Stability against breakup of charges (+2, +2, −1, −1, −2) of masses (2, 2, 1.5, 1, 1) in a plane

Five point charges move in a continuous plane, with H = Σ pᵢ²/2mᵢ + Σᵢ<ⱼ qᵢqⱼ/rᵢⱼ and ħ = 1. Particles 1 to 5 have charges +2, +2, −1, −1, −2 and masses 2, 2, 1.5, 1, 1. E is the bottom of the spectrum, at zero total momentum, with identical particles symmetric in space. Labels such as 13 name groups of particles. Is there a bound state, and by how much?

All bounds are rounded outwards (lower ones down, upper ones up), with T rounded up. Percentages come from the printed numbers and, except the first trial function's, are rounded down.

By the HVZ theorem the continuum starts at the lowest breakup into two fragments. A trial energy proves binding only against lower bounds on those. A fragment with no attraction counts as 0, and a pair with attraction −g/r and ν = 1/mᵢ + 1/mⱼ has −2g²/ν. Triples are bounded below by a verified local energy (Barta) or by their pairs, and quadruples by a splitting into triples. Upper bounds come from Gaussians or from their own breakups. Rounded outwards:
13, 23: g = 2, ν = 7/6, energy [−6.858, −6.857]
14, 24: g = 2, ν = 1.5, energy [−5.334, −5.333]
15, 25: g = 4, ν = 1.5, energy [−21.334, −21.333]
123: [−6.875, −6.857], not shown to be below its pair 13
124: [−5.347, −5.333], not shown to be below its pair 14
125: [−24.459, −24.290], at least 13% below its pair 15
134, 234: [−9.207, −9.168], at least 33% below its pair 13
135, 235: [−21.451, −21.348], at least 0.065% below its pair 15
145, 245: [−21.378, −21.333], not shown to be below its pair 15
1234: [−13.682, −12.190]
1235: [−35.817, −31.583]
1245: [−33.274, −29.965]
1345, 2345: [−21.498, −21.348]

The breakups, up to symmetry, are:
fragments | their charges | energy
1235 + 4 | +1, −1 | [−35.817, −31.583]
134 + 25 | 0, 0 | [−30.541, −30.501]
1245 + 3 | +1, −1 | [−33.274, −29.965]
145 + 23 | −1, +1 | [−28.236, −28.190]
135 + 24 | −1, +1 | [−26.785, −26.681]
125 + 34 | +2, −2 | [−24.459, −24.290]
1345 + 2 | −2, +2 | [−21.498, −21.348]
1234 + 5 | +2, −2 | [−13.682, −12.190]
123 + 45 | +3, −3 | [−6.875, −6.857]
124 + 35 | +3, −3 | [−5.347, −5.333]
345 + 12 | −4, +4 | 0
The threshold is in [−35.817, −31.583]. If the lowest breakup has oppositely charged fragments, their 1/r tail binds them. So it's enough to get below the breakups whose fragments aren't oppositely charged, which lie at or above −30.541 (134 + 25). The fragments 1235 + 4 already do, so the system is bound whatever a trial function gives.

A first trial function is exp(−Σ aᵢⱼrᵢⱼ²), with a₁₃ = a₂₃ = 1.7, a₁₄ = a₂₄ = 0.68, a₁₅ = a₂₅ = 4.9 and the rest zero. Its kinetic energy is Σaν ≈ (2 × 1.7 × 7/6 + 2 × 0.68 × 1.5 + 2 × 4.9 × 1.5) ≈ 20.7. Each ⟨1/r⟩ is √(2π/Ω), where Ω is the pair's resistance in a network of conductances aᵢⱼ: Ω₁₂ = 0.2747, Ω₁₃ = Ω₂₃ = 0.3628, Ω₁₄ = Ω₂₄ = 0.8040, Ω₁₅ = Ω₂₅ = 0.1707, Ω₃₄ = 1.029, Ω₃₅ = 0.3962, Ω₄₅ = 0.8373. The potential energy is 4 × 4.783 − 4 × 4.162 − 4 × 2.796 − 8 × 6.067 + 2.471 + 2 × 3.982 + 2 × 2.739 ≈ −41.3. The total, about −20.6, is 42% short of −35.817.

Sums of such Gaussians, symmetrized and with every aᵢⱼ locally optimized as a random search adds terms, under a growing cap on their widths, give in ball arithmetic the upper bounds U. Margins are relative, and rounded down.
Gaussians | U | margin below −35.817 | below −31.583 (no proof) | seconds
1 | −24.8 | −30.8% | −21.5% | 0.02
4 | −30.5 | −14.9% | −3.43% | 0.09
12 | −33.2 | −7.31% | 5.11% | 0.4
35 | −34.048 | −4.94% | 7.80% | 1.3
100 | −34.252 | −4.37% | 8.45% | 3.8
300 | −34.290 | −4.27% | 8.57% | 23

The system is bound, as argued above. But U doesn't get below −35.817, so no least binding energy is proved. A separate splitting of H into triples gives E ≥ −43.21, so the binding energy is at most 11.7.

In the last trial state (⟨1/r⟩ is rounded so as to raise the energy, and ⟨r⟩ is uncertified):
pairs | qᵢqⱼ | ⟨1/r⟩ | ⟨r⟩ | ⟨r⟩ of the pair alone
12 | +4 | 3.8957 | 0.372 | –
13, 23 | −2 | 5.2664 | 0.371 | 0.292
14, 24 | −2 | 3.9594 | 0.492 | 0.375
15, 25 | −4 | 8.0052 | 0.270 | 0.188
34 | +1 | 2.8603 | 0.572 | –
35 | +2 | 3.8390 | 0.420 | –
45 | +2 | 3.1217 | 0.531 | –
Its potential energy is thus V ≤ −68.580, and its kinetic energy is found to be T ≤ 12.377/m₁ + 12.377/m₂ + 5.4689/m₃ + 2.7879/m₄ + 15.481/m₅. For other masses the same state, best dilated, gives E ≤ −V²/(4T). That proves binding if it's below each breakup whose fragments don't have opposite charges, since a 1/r tail binds any that do. For a fragment of three or more, lighter particles keep the lower bound, and ones f times as heavy at worst multiply it by f. For example:
change | T | E ≤ | those breakups ≥ | verdict
m₁ × 0.8 | 35.839 | −32.80 | −30.55 (134 + 25) | bound
m₁ × 1.25 | 33.055 | −35.57 | −32.85 (134 + 25) | bound
m₃ × 0.8 | 35.204 | −33.39 | −30.55 (134 + 25) | bound
m₃ × 1.25 | 33.563 | −35.03 | −32.85 (134 + 25) | bound
m₄ × 0.8 | 34.989 | −33.60 | −30.55 (134 + 25) | bound
m₄ × 1.25 | 33.735 | −34.85 | −32.85 (134 + 25) | bound
m₅ × 0.8 | 38.163 | −30.81 | −27.50 (134 + 25) | bound
m₅ × 1.25 | 31.196 | −37.69 | −33.83 (134 + 25) | bound
m₁ and m₂ × 0.8 | 37.387 | −31.44 | −28.90 (134 + 25) | bound
m₁ and m₂ × 1.25 | 31.817 | −36.95 | −34.37 (134 + 25) | bound